Foreseeing from small pieces where a 2-RDM bound needs help: 10 electrons in 8 orbitals of [CH₂=N···CH₃···H]⁻ with C1 1.51 Å from N and 3.25 Å from H9

The reacting complex [CH₂=N···CH₃···H]⁻, with C1 1.51 Å from N and 3.25 Å from H9, in a straight line. Bond lengths in Å: N–C6 1.25; C6–H8 1.08. We keep 10 electrons in 8 localized RHF/def2-SVP orbitals, and freeze the other 16. Filled in the mean field: 1 = σ(C1–N), 2 = σ(C6–H8), 3 = sp(N), 4 = π(N–C6), 5 = s(H9). Empty: 6 = π*(N–C6), 7 = σ*(C1–N), 8 = σ*(C6–H8).

H = Σ h_pq E_pq + ½ Σ (pq|rs)(E_pq E_rs − δ_qr E_ps), where E_pq = a_p†a_q + b_p†b_q, and a and b annihilate up and down electrons. Our bounds are for this finite model, defined by these rounded integrals, with h_pq = h_qp, (pq|rs) = (qp|rs) = (rs|pq) and all others zero. Repulsion integrals under 12 were replaced by their mean field. All energies are in millihartree.
h11 = −3960, h22 = −3236, h33 = −3820, h44 = −3513, h55 = −1355, h66 = −3295, h77 = −2870, h88 = −2393, h12 = 79, h13 = −149, h15 = 7, h17 = 555, h18 = −32, h23 = −48, h25 = 2, h27 = −10, h28 = −304, h35 = −2, h37 = 20, h38 = 30, h46 = −387, h57 = 83, h78 = 44
(11|11) = 738, (11|22) = 242, (11|33) = 513, (11|44) = 431, (11|55) = 133, (11|66) = 448, (11|77) = 646, (11|88) = 258, (22|22) = 705, (22|33) = 279, (22|44) = 375, (22|55) = 87, (22|66) = 405, (22|77) = 224, (22|88) = 640, (33|33) = 742, (33|44) = 466, (33|55) = 109, (33|66) = 492, (33|77) = 471, (33|88) = 288, (44|44) = 499, (44|55) = 106, (44|66) = 508, (44|77) = 388, (44|88) = 382, (55|55) = 482, (55|66) = 106, (55|77) = 150, (55|88) = 89, (66|66) = 545, (66|77) = 405, (66|88) = 413, (77|77) = 638, (77|88) = 237, (88|88) = 635
(13|13) = 32, (14|14) = 21, (16|16) = 24, (17|17) = 164, (24|24) = 16, (26|26) = 24, (28|28) = 152, (34|34) = 32, (36|36) = 43, (37|37) = 28, (46|46) = 154, (48|48) = 12, (67|67) = 17, (68|68) = 19
(11|13) = 24, (11|17) = −65, (11|18) = 42, (11|23) = 12, (11|27) = 18, (11|28) = 40, (11|37) = −35, (11|38) = −14, (11|46) = 135, (11|57) = −22, (11|78) = −16, (22|13) = −16, (22|17) = −41, (22|18) = −25, (22|23) = −16, (22|27) = −26, (22|37) = 19, (22|38) = 20, (22|46) = −99, (33|13) = 29, (33|17) = −143, (33|18) = 20, (33|28) = 36, (33|38) = −42, (33|46) = 158, (33|57) = −18, (33|78) = −21, (44|12) = −13, (44|17) = −97, (44|28) = 75, (44|46) = 36, (44|57) = −14, (44|78) = −13, (55|17) = 17, (55|57) = 25, (66|12) = −12, (66|17) = −111, (66|28) = 89, (66|46) = 32, (66|57) = −15, (66|78) = −16, (77|13) = 15, (77|18) = 36, (77|27) = 18, (77|28) = 35, (77|37) = −30, (77|38) = −15, (77|46) = 119, (77|57) = −20, (88|13) = −16, (88|17) = −43, (88|18) = −24, (88|23) = −12, (88|27) = −22, (88|37) = 17, (88|38) = 22, (88|46) = −95
(13|17) = −14, (13|37) = −25, (13|46) = 18, (14|16) = 21, (14|36) = 14, (14|47) = −13, (14|67) = −17, (16|34) = 13, (16|36) = 18, (16|47) = −14, (16|67) = −19, (17|46) = −56, (17|78) = 18, (18|46) = 19, (24|26) = −19, (24|68) = −15, (26|48) = −14, (26|68) = 19, (28|46) = −34, (34|36) = 35, (36|67) = −13, (38|46) = −19, (47|67) = 13, (48|68) = −14

We want to raise a lower bound on the energy E of the lowest singlet. In a large molecule, trying every condition would be too slow. Can small pieces of it, as in the method of increments, tell us which to add? The variational 2-RDM (two-electron reduced density matrix) lower bound, or bootstrap, is a semidefinite program. Its unknowns are the one- and two-body moments (expectation values), and it minimizes ⟨H⟩ under conditions that the true state meets. The moments that it finds, the minimizer, need not be those of any state. They can be taken real, and averaged over spin rotations and the changes of orbitals' signs that leave H unchanged. We start with the sum rules ⟨N⟩ = 10, ⟨E_pq N⟩ = 10⟨E_pq⟩ and ⟨S²⟩ = 0, and with ⟨O†O⟩ ≥ 0 for every O that removes two electrons (the P condition), adds two (Q) or moves one (G). At each step we try several further conditions, and keep the cheapest that gains at least half as much as the best.

For orbital 1, say, α1 = a1†a1, β1 = b1†b1, α1′ = 1 − α1, n1 = E11, m1 = 2 − n1, S1 is its spin, and z1, s1 and d1 project on zero, single and double occupation. A configuration lists the number of electrons in each orbital. The upper bound comes from a truncated configuration-interaction (CI) trial state, here multireference CISD (up to two electrons moved from 22222000, 22202200 or 02222020), at −17909.248. Its main configurations, with their weights rounded down, are 22222000 94.2%, 22202200 3.4%, 02222020 0.77%, 20222002 0.68%, 12212110 0.30%, 21212101 0.15%. We build several such states with the help of full CI, which is affordable here, and pick one with a small error. Full CI also guides the search, by showing how much is left to gain. Numbers are computed in floating point unless they are called proved. Proved bounds are rounded outwards. Unproved energies and gains can be off by 1 in their last digit, as we round them so that they add up. Working uses the printed numbers, an expectation value given without working uses the unrounded moments, and a 0 may be a small number rounded.

We group each empty orbital with the filled one with which it has the largest exchange integral (pq|pq), which gives {1,7}, {2,8}, {3}, {4,6} and {5}. A piece is a few of these groups, with the other orbitals frozen at their mean-field occupations. P, Q and G are exact for two electrons or two holes, so the error starts with pairs of groups. We compare them with the lowest singlet of each such piece that has two to four empty orbitals.
piece | filled orbitals | largest integral that excites both | gap
{1,2,7,8} | σ(C1–N) and σ(C6–H8) | none | 0.063
{1,4,6,7} | σ(C1–N) and π(N–C6) | (17|46) = −56 | 2.389
{2,4,6,8} | σ(C6–H8) and π(N–C6) | (28|46) = −34 | 1.548
If these errors simply added, the whole bound's would be 4.000.

Step 1. P, Q and G give −17916.761, which leaves a gap of 7.513. We show a few of the moments, rounded, in units of 10⁻⁴. We mostly pick ones that differ a lot from the trial state's, or that a test below depends on.
moment | meaning | trial state | minimizer
d7 | σ*(C1–N) doubly occupied | 86 | 113
m1n7 | holes in σ(C1–N) times electrons in σ*(C1–N) | 363 | 447
m2n7 | holes in σ(C6–H8) times electrons in σ*(C1–N) | 3 | 224
n7n8 | electrons in σ*(C1–N) times electrons in σ*(C6–H8) | 3 | 214
S6·S7 | spin correlation of π*(N–C6) and σ*(C1–N) | −18 | −26
E31² | a pair from σ(C1–N) to sp(N) | 33 | 78
E81E64 | electrons from σ(C1–N) to σ*(C6–H8) and from π(N–C6) to π*(N–C6) | −365 | −1088
Against the trial state, the minimizer changes the terms of H that move no electrons by +9.20. Among the others, it saves most on moving two electrons from σ(C1–N) and π(N–C6) to π*(N–C6) and σ*(C6–H8) (−2.75), then a pair from σ(C1–N) to σ*(C1–N) (−2.52), then a pair from σ(C6–H8) to σ*(C6–H8) (−2.43).
With K = n6 + n7 + n8 electrons excited, ⟨K(K − 1)⟩/⟨K⟩ would be 1 for double excitations alone. It is 1.05 in the trial state and 1.78 in the minimizer, whose excitations come in larger bunches.

To find the numbered tests, we scan thousands of simple inequalities at the minimizer, and pick a few that it breaks, favouring short ones with a large estimated gain.

(1) W = 2 S6·S7 + S1·S7 vanishes unless σ*(C1–N) has an unpaired electron. If only orbital 6 has one too, W ≥ −3/2, and if only 1 has, W ≥ −¾. If both have, W is ¾ in the quartet and −¾ ± ½√3 in the doublets. So, rounding down, W ≥ −(13/8) s7.
⟨(13/8) s7 + 2 S6·S7 + S1·S7⟩ = (13/8)(21) + 2(−26) + (−11) ≈ −28.9, which is impossible. The trial state gives 4.2.

Erdahl's T1 condition is ⟨O†O + OO†⟩ ≥ 0 for any sum O of products of three annihilators. The three-body terms cancel.
(2) This tests the amplitude for moving a pair from σ(C1–N) to sp(N) with the T1 operators u = a1b1a7 and v = a3b3a7, writing (u,v) for ⟨u†v + vu†⟩.
(u,u) = ⟨α1β1α7 + α1′β1′α7′⟩ = ⟨½ n7 + z1 − ½ m1n7⟩ = ½(247) + 104 − ½(447) = 4
(v,v) = ⟨α3β3α7 + α3′β3′α7′⟩ = ⟨½ n7 + z3 − ½ m3n7⟩ = ½(247) + 28 − ½(68) = 117.5
(u,v) = ⟨a3†b3†b1a1⟩ = ⟨½ E31²⟩ = ½(78) = 39
For O = 3u − v, (O,O) = 9(4) + 117.5 − 6(39) = −80.5, which is impossible. The trial state gives 43.

T2 is like T1, but for products of a creator followed by two annihilators. Braces limit O to some orbitals. Doublet or quartet limits O to that spin. We can ask that a few orbitals have a positive reduced density matrix, with only the electron numbers and spins that the other orbitals can complete. Its higher moments are new unknowns, shared with any other condition on those orbitals.
A condition's cost is its number of Lagrange multipliers: one for an equation or inequality, and r(r + 1)/2 for each spin block with r rows, which makes 6304 for P, Q and G. Its gain is the rise in the bound when we add it and solve again. Its gain in its piece is defined in the same way, for the piece made of its own orbitals, with the conditions kept so far that lie there.
condition | cost | gain in its piece | gain
T1 on {1,2,7,8} | 220 | 0.044 | 0.613
quartet T2 on {1,4,6,7} | 300 | 2.288 | 1.388
quartet T2 on {2,4,6,8} | 300 | 1.517 | 1.154
density matrix of {1,2,7,8} | 902 | 0.063 | 2.033
density matrix of {1,4,6,7} | 902 | 2.389 | 2.013
density matrix of {2,4,6,8} | 902 | 1.548 | 1.711
We keep quartet T2 on {1,4,6,7}, and the gap falls to 6.125.

Step 2.
moment | meaning | trial state | minimizer
z2 | σ(C6–H8) empty | 74 | 96
m2n7 | holes in σ(C6–H8) times electrons in σ*(C1–N) | 3 | 252
n7n8 | electrons in σ*(C1–N) times electrons in σ*(C6–H8) | 3 | 245
E42E86 | electrons from σ(C6–H8) to π(N–C6) and from π*(N–C6) to σ*(C6–H8) | 210 | 283
E81E64 | electrons from σ(C1–N) to σ*(C6–H8) and from π(N–C6) to π*(N–C6) | −365 | −1081
⟨K(K − 1)⟩/⟨K⟩ is 1.77, against 1.05 in the trial state.

The negative eigenvalues of the whole T1 matrix, over spin orbitals, add up to −1429 in those units, with most weight on products of the orbitals 248 (10%), 268 (10%), 277 (4%) and 148 (4%). Those of T2 add up to −8654, led by 1†27 (3%), 7†18 (3%), 6†28 (2%) and 8†68 (2%).

(3) This tests the amplitude for moving two electrons from σ(C6–H8) and π*(N–C6) to π(N–C6) and σ*(C6–H8) with the T2 operators u = b2†a2a8, v = b2†a4a6 and w = b4†a2a6.
(u,u) = ⟨α2β2′α8 + α2′β2α8′⟩ = ⟨½ m2 − z2 + ⅔ S2·S8⟩ = ½(196) − 96 + ⅔(−1) ≈ 1.3
(v,v) = ⟨β2′α4α6 + β2α4′α6′⟩ = ⟨½ m4 − ¼ m2m4 + ¼ m2n6 − ¼ m4n6 + ⅓ S2·S4 + ⅓ S2·S6 + ⅓ S4·S6⟩ = ½(807) − ¼(101) + ¼(149) − ¼(1553) + ⅓(−8) + ⅓(9) + ⅓(−43) = 13.25
(w,w) = ⟨α2β4′α6 + α2′β4α6′⟩ = ⟨½ m2 − ¼ m2m4 − ¼ m2n6 + ¼ m4n6 + ⅓ S2·S4 + ⅓ S2·S6 + ⅓ S4·S6⟩ = ½(196) − ¼(101) − ¼(149) + ¼(1553) + ⅓(−8) + ⅓(9) + ⅓(−43) ≈ 410
(u,v) = ⟨a2†a8†a6a4⟩ = ⟨⅙ E24E86 − ⅙ E84E26⟩ = ⅙(11) − ⅙(5) = 1
(u,w) = ⟨−a8†b4†b2a6⟩ = ⟨−⅓ E42E86 − ⅙ E82E46⟩ = −⅓(283) − ⅙(−139) ≈ −71
(v,w) = ⟨−a4†b4†b2a2⟩ = ⟨−½ E42²⟩ = −½(96) = −48
For O = 6u + 2v + w, (O,O) = 36(1.3) + 4(13.25) + 410 + 24(1) + 12(−71) + 4(−48) ≈ −510, which is impossible. The trial state gives 71.

(4) The spin of π*(N–C6) can couple to σ(C6–H8) only while that holds one electron, and S2·S6 is −¾ in a singlet and ¼ in a triplet. So S2·S6 ≤ ¼ s2.
⟨¼ s2 − S2·S6⟩ = ¼(3) − 9 = −8.25, which is impossible. The trial state gives 2.3.

T2′ extends T2 by letting each of its two squares add its own single annihilators, on any of the same orbitals, to O.
condition | cost | gain in its piece | gain
T1 on {1,2,7,8} | 220 | 0.044 | 0.504
T1 on {1,4,6,7} | 220 | 0.000 | 0.000
T1 on {2,4,6,8} | 220 | 1.517 | 0.905
quartet T2 on {1,2,7,8} | 300 | 0.044 | 0.324
T1 on {1,2,5,7,8} | 875 | 0.045 | 0.511
density matrix of {1,2,7,8} | 902 | 0.063 | 1.602
quartet T2 on {1,2,5,7,8} | 1275 | 0.045 | 0.325
T2′ on {2,4,6,8} | 2928 | 1.547 | 1.249
We keep T1 on {2,4,6,8}, and the gap falls to 5.220.

Step 3.
moment | meaning | trial state | minimizer
z2 | σ(C6–H8) empty | 74 | 83
m2n7 | holes in σ(C6–H8) times electrons in σ*(C1–N) | 3 | 220
n7n8 | electrons in σ*(C1–N) times electrons in σ*(C6–H8) | 3 | 214
S2·S7 | spin correlation of σ(C6–H8) and σ*(C1–N) | 0 | −10
E81E64 | electrons from σ(C1–N) to σ*(C6–H8) and from π(N–C6) to π*(N–C6) | −365 | −1084
⟨K(K − 1)⟩/⟨K⟩ is 1.71, against 1.05 in the trial state.

(5) The spin of σ(C6–H8) can't pair fully with π(N–C6) and σ*(C1–N) at once. They have spin j ≤ 1, and its product with a spin ½ is at least −(j + 1)/2. So S2·(S4 + S7) ≥ −s2.
⟨s2 + S2·S4 + S2·S7⟩ = 18 + (−15) + (−10) = −7, which is impossible. The trial state gives 4.9.

From here on, if no candidate gains much, we also try T2′ on one or two pieces of three groups, which we pick by an estimate on the whole molecule.
condition | cost | gain in its piece | gain
T1 on {1,4,6,7} | 220 | 0.000 | 0.000
quartet T2 on {2,4,6,8} | 300 | 0.000 | 0.196
density matrix of {1,2,7,8} | 902 | 0.063 | 1.464
quartet T2 on {2,3,4,6,8} | 1275 | 0.633 | 0.743
quartet T2 on {2,4,5,6,8} | 1275 | 0.001 | 0.197
T2′ on {1,2,7,8} | 2928 | 0.063 | 0.859
We keep the density matrix of {1,2,7,8}, and the gap falls to 3.756.

Step 4.
moment | meaning | trial state | minimizer
m1n7 | holes in σ(C1–N) times electrons in σ*(C1–N) | 363 | 403
n6n7 | electrons in π*(N–C6) times electrons in σ*(C1–N) | 49 | 163
n6n8 | electrons in π*(N–C6) times electrons in σ*(C6–H8) | 37 | 152
E31² | a pair from σ(C1–N) to sp(N) | 33 | 65
E83E64 | electrons from sp(N) to σ*(C6–H8) and from π(N–C6) to π*(N–C6) | 481 | 908
Against the trial state, the minimizer changes the terms of H that move no electrons by +6.24. Among the others, it saves most on moving two electrons from sp(N) and π(N–C6) to π*(N–C6) and σ*(C6–H8) (−1.62), then two electrons from σ(C1–N) and π(N–C6) to π*(N–C6) and σ*(C1–N) (−1.26), then two electrons from σ(C1–N) and sp(N) to π*(N–C6) (−1.05).
⟨K(K − 1)⟩/⟨K⟩ is 1.42, against 1.05 in the trial state.

The negative eigenvalues of T1 add up to −519, led by 248 (10%), 268 (10%), 466 (7%) and 137 (5%). Those of T2 add up to −3802, led by 4†17 (3%), 4†46 (3%), 6†17 (3%) and 6†46 (3%).

(6) This tests the amplitude for moving a pair from σ(C1–N) to sp(N) with the T1 operators u = a1b1a7, v = a1a3b7 and w = a3b3a7.
(u,u) = ⟨α1β1α7 + α1′β1′α7′⟩ = ⟨½ n7 + z1 − ½ m1n7⟩ = ½(235) + 89 − ½(403) = 5
(v,v) = ⟨α1α3β7 + α1′α3′β7′⟩ = ⟨½ n7 + ¼ m1m3 − ¼ m1n7 − ¼ m3n7 + ⅓ S1·S3 − ⅓ S1·S7 − ⅓ S3·S7⟩ = ½(235) + ¼(56) − ¼(403) − ¼(91) + ⅓(−6) − ⅓(−13) − ⅓(−5) = 12
(w,w) = ⟨α3β3α7 + α3′β3′α7′⟩ = ⟨½ n7 + z3 − ½ m3n7⟩ = ½(235) + 26 − ½(91) = 98
(u,v) = ⟨−a3†b7†b1a7⟩ = ⟨−⅙ E31n7 − ⅓ E71E37⟩ = −⅙(41) − ⅓(−30) ≈ 3.2
(u,w) = ⟨a3†b3†b1a1⟩ = ⟨½ E31²⟩ = ½(65) = 32.5
(v,w) = ⟨a7†b3†b7a1⟩ = ⟨⅙ E31n7 + ⅓ E71E37⟩ = ⅙(41) + ⅓(−30) ≈ −3.2
For O = 4u − v − w, (O,O) = 16(5) + 12 + 98 − 8(3.2) − 8(32.5) + 2(−3.2) = −102, which is impossible. The trial state gives 43.

condition | cost | gain in its piece | gain
T1 on {1,4,6,7} | 220 | 0.000 | 0.001
quartet T2 on {2,4,6,8} | 300 | 0.000 | 0.094
T1 on {1,2,5,7,8} | 875 | 0.000 | 0.000
T1 on {2,3,4,6,8} | 875 | 0.560 | 0.453
T2′ on {1,2,7,8} | 2928 | 0.000 | 0.000
T2′ on {1,2,4,6,7,8} | 30201 | 0.949 | 1.633
The last addition has cut the gain of T2′ on {1,2,7,8} from 0.859 to 0.000. We keep T2′ on {1,2,4,6,7,8}, and the gap falls to 2.123.

Step 5. The unit is now 10⁻⁵.
moment | meaning | trial state | minimizer
m3 | holes in sp(N) | 357 | 706
m1n7 | holes in σ(C1–N) times electrons in σ*(C1–N) | 3629 | 3896
n6n7 | electrons in π*(N–C6) times electrons in σ*(C1–N) | 486 | 1079
E31² | a pair from σ(C1–N) to sp(N) | 333 | 523
E83E64 | electrons from sp(N) to σ*(C6–H8) and from π(N–C6) to π*(N–C6) | 4810 | 7582
⟨K(K − 1)⟩/⟨K⟩ is 1.21, against 1.05 in the trial state.

(7) This tests the amplitude for moving a pair from σ(C1–N) to sp(N) with the T1 operators u = a1b1a7, v = a3b3a7 and w = a3a7b7.
(u,u) = ⟨α1β1α7 + α1′β1′α7′⟩ = ⟨½ n7 + z1 − ½ m1n7⟩ = ½(2247) + 865 − ½(3896) = 40.5
(v,v) = ⟨α3β3α7 + α3′β3′α7′⟩ = ⟨½ n7 + z3 − ½ m3n7⟩ = ½(2247) + 201 − ½(560) = 1044.5
(w,w) = ⟨α3α7β7 + α3′α7′β7′⟩ = ⟨½ m3 + d7 − ½ m3n7⟩ = ½(706) + 939 − ½(560) = 1012
(u,v) = ⟨a3†b3†b1a1⟩ = ⟨½ E31²⟩ = ½(523) = 261.5
(u,w) = ⟨−a3†b7†b1a1⟩ = ⟨−½ E31E71⟩ = −½(−171) = 85.5
(v,w) = ⟨b7†b3α3′ − b7†b3α7⟩ = ⟨−½ E73n7 + ½ E73m3⟩ = −½(55) + ½(76) = 10.5
For O = 13u − 3v − w, (O,O) = 169(40.5) + 9(1044.5) + 1012 − 78(261.5) − 26(85.5) + 6(10.5) = −5300, which is impossible. The trial state gives 2988.

condition | cost | gain in its piece | gain
quartet T2 on {1,2,7,8} | 300 | 0.000 | 0.000
T1 on {1,2,5,7,8} | 875 | 0.000 | 0.000
T1 on {2,3,4,6,8} | 875 | 0.560 | 0.079
density matrix of {1,4,6,7} | 902 | 0.101 | 0.095
density matrix of {2,4,6,8} | 902 | 0.031 | 0.126
quartet T2 on {1,3,4,6,7} | 1275 | 0.923 | 0.456
T2′ on {2,4,5,6,8} | 10455 | 0.030 | 0.000
We keep quartet T2 on {1,3,4,6,7}, and the gap falls to 1.667.

Step 6. The unit is now 10⁻⁴.
moment | meaning | trial state | minimizer
m3 | holes in sp(N) | 36 | 54
z3 | sp(N) empty | 12 | 18
n6n7 | electrons in π*(N–C6) times electrons in σ*(C1–N) | 49 | 97
S3·S8 | spin correlation of sp(N) and σ*(C6–H8) | −5 | −10
E83E64 | electrons from sp(N) to σ*(C6–H8) and from π(N–C6) to π*(N–C6) | 481 | 731

The negative eigenvalues of T1 add up to −118, led by 268 (18%), 466 (9%), 248 (9%) and 238 (7%). Those of T2 add up to −918, led by 4†46 (4%), 4†28 (4%), 6†46 (3%) and 8†68 (3%).

(8) This tests the amplitude for moving an electron from σ(C1–N) to sp(N) with the T2 operators u = b3†a3a8, v = b1†a3a8 and w = b3†a1a8.
(u,u) = ⟨α3β3′α8 + α3′β3α8′⟩ = ⟨½ m3 − z3 + ⅔ S3·S8⟩ = ½(54) − 18 + ⅔(−10) ≈ 2.3
(v,v) = ⟨β1′α3α8 + β1α3′α8′⟩ = ⟨½ m3 − ¼ m1m3 + ¼ m1n8 − ¼ m3n8 + ⅓ S1·S3 + ⅓ S1·S8 + ⅓ S3·S8⟩ = ½(54) − ¼(13) + ¼(16) − ¼(23) + ⅓(−4) + ⅓(−3) + ⅓(−10) ≈ 16.3
(w,w) = ⟨α1β3′α8 + α1′β3α8′⟩ = ⟨½ m1 − ¼ m1m3 − ¼ m1n8 + ¼ m3n8 + ⅓ S1·S3 + ⅓ S1·S8 + ⅓ S3·S8⟩ = ½(213) − ¼(13) − ¼(16) + ¼(23) + ⅓(−4) + ⅓(−3) + ⅓(−10) ≈ 99
(u,v) = ⟨b3†b1α3′ − b3†b1α8⟩ = ⟨½ m3E31 − ⅓ E31n8 − ⅙ E81E38⟩ = ½(−4) − ⅓(13) − ⅙(−18) ≈ −3.3
(u,w) = ⟨−a3†a1 + a3†a1β3′ + a3†a1α8⟩ = ⟨−½ E31 + ½ m3E31 + ⅙ E31n8 − ⅙ E81E38⟩ = −½(29) + ½(−4) + ⅙(13) − ⅙(−18) ≈ −11.3
(v,w) = ⟨−a3†b3†b1a1⟩ = ⟨−½ E31²⟩ = −½(48) = −24
For O = 5u + 2v + w, (O,O) = 25(2.3) + 4(16.3) + 99 + 20(−3.3) + 10(−11.3) + 4(−24) ≈ −53, which is impossible. The trial state gives 19.9.

condition | cost | gain in its piece | gain
T1 on {1,4,6,7} | 220 | 0.000 | 0.000
T1 on {1,2,5,7,8} | 875 | 0.000 | 0.000
T1 on {1,3,4,6,7} | 875 | 0.026 | 0.047
T1 on {1,4,5,6,7} | 875 | 0.003 | 0.000
density matrix of {2,4,6,8} | 902 | 0.031 | 0.076
quartet T2 on {2,4,5,6,8} | 1275 | 0.001 | 0.000
T2′ on {2,4,6,8} | 2928 | 0.029 | 0.000
T2′ on {1,3,4,6,7} | 10455 | 0.164 | 0.387
T2′ on {2,3,4,6,8} | 10455 | 0.699 | 0.139
We keep T2′ on {1,3,4,6,7}, and the gap falls to 1.280.

At two of the six steps, a condition with the largest gain in its piece also gained most in the whole. These six additions cost 43353. Leaving out each addition in turn would lose 0.000, 0.000, 0.001, 1.061, 0.000 and 0.387. So quartet T2 on {1,3,4,6,7}, for one, could now be dropped. For comparison, P, Q and G would leave 2.406 with all of T1 at a cost of 15792, or 0.292 with all of T2′ at a cost of 164856.

For the conditions that we kept, the Lagrange multipliers write H as a constant plus terms with nonnegative expectation values (a sum-of-squares certificate, too long to print). Rounding them and the trial state, checking in exact arithmetic and rounding the result outwards proves −17910.529 ≤ E ≤ −17909.248.
Evaluating the certificate in the trial state shows where the remaining gap is, rounded so as to add up: 0.040 in P, 0.087 in Q, 0.507 in G, 0.009 in the density matrix of {1,2,7,8}, 0.477 in T2′ on {1,2,4,6,7,8} and 0.160 in T2′ on {1,3,4,6,7}. The other conditions have under 0.001 each. Full CI gives −17909.426, so 0.178 of the gap is the trial state's own error.